A Delsarte–Yudin test of the axes through an eigenspace embedding of the Taylor graph of the Higman–Sims group as a ground state of exp(−r²) on ℝP²¹

N = 176 undirected axes in ℝ²² act as classical particles. Two at an angle θ have the distance r = sin θ. The energy E sums exp(−r²) over all 15400 pairs, and E₀ is its minimum. The candidate is the axes through the vertices of the Taylor graph of the Higman–Sims group, which is distance-regular with intersection array {175, 72, 1; 1, 72, 175}, projected on the eigenspace 35 of its adjacency matrix and normalized.

Bounds are rounded outwards (lower ones down, upper ones up).

A vertex has 175, 175, 1 others at graph distances 1, 2, 3. The eigenvalue equation for the inner products t_i at distance i reads 175t₁ = 35, 1 + 102t₁ + 72t₂ = 35t₁, 72t₁ + 102t₂ + t₃ = 35t₂, so they are 1/5, −1/5, −1. Their squares sum to 16 over all vertices, which confirms the dimension 352/16 = 22. Opposite points share an axis, so the counts at ± each inner product are added and halved.

With t = cos²θ, a pair has f(t) = exp(t − 1). The zonal polynomials of ℝP²¹ are P₁ = (22t − 1)/21, P₂ = (208t² − 48t + 1)/161, P₃ = (1456t³ − 728t² + 78t − 1)/805, … Decimals are calculated from unrounded values, and then rounded.
t | partners n | f | P₁ | P₂ | P₃
1/25 | 175 | 0.382892886 | −1/175 | −367/100625 | 0.0013023
So E/N = ½ Σ n f = 33.5031275. The candidate's structure factors S_k = 1 + Σ n P_k are S₁ = 0, S₂ = 208/575, S₃ = 88256/71875, so it's a 1-design. Any configuration's S_k are sums of squares, and for h = Σ c_k P_k,
2E/N = 176c₀ − h(1) + Σ n (f − h) + Σ_(k≥1) c_k S_k.
A bound needs h ≤ f and c₁, c₂, … ≥ 0.

Equality needs h to touch f at the candidate's value of t, tangentially. That takes degree 1, which the design's strength covers. At t = 1/25, f = 0.382892886 and f′ = 0.382892886, so the tangent is h = 0.384981393 + 0.365488664 P₁. The slack f − h = (t − 1/25)² f⁽²⁾(ξ)/2 is nonnegative, like every derivative of f.

Hence E₀/N ≥ (176c₀ − h(1))/2 ≈ (176 × 0.384981393 − 0.750470057)/2. Both slack sums vanish exactly on the candidate, so it is a ground state, and 33.503127 ≤ E₀/N ≤ 33.503128. Newton's products have no negative coefficient on P₁, P₂, …, so the proof works for every f with nonnegative derivatives: the candidate is universally optimal in Cohn and Kumar's sense.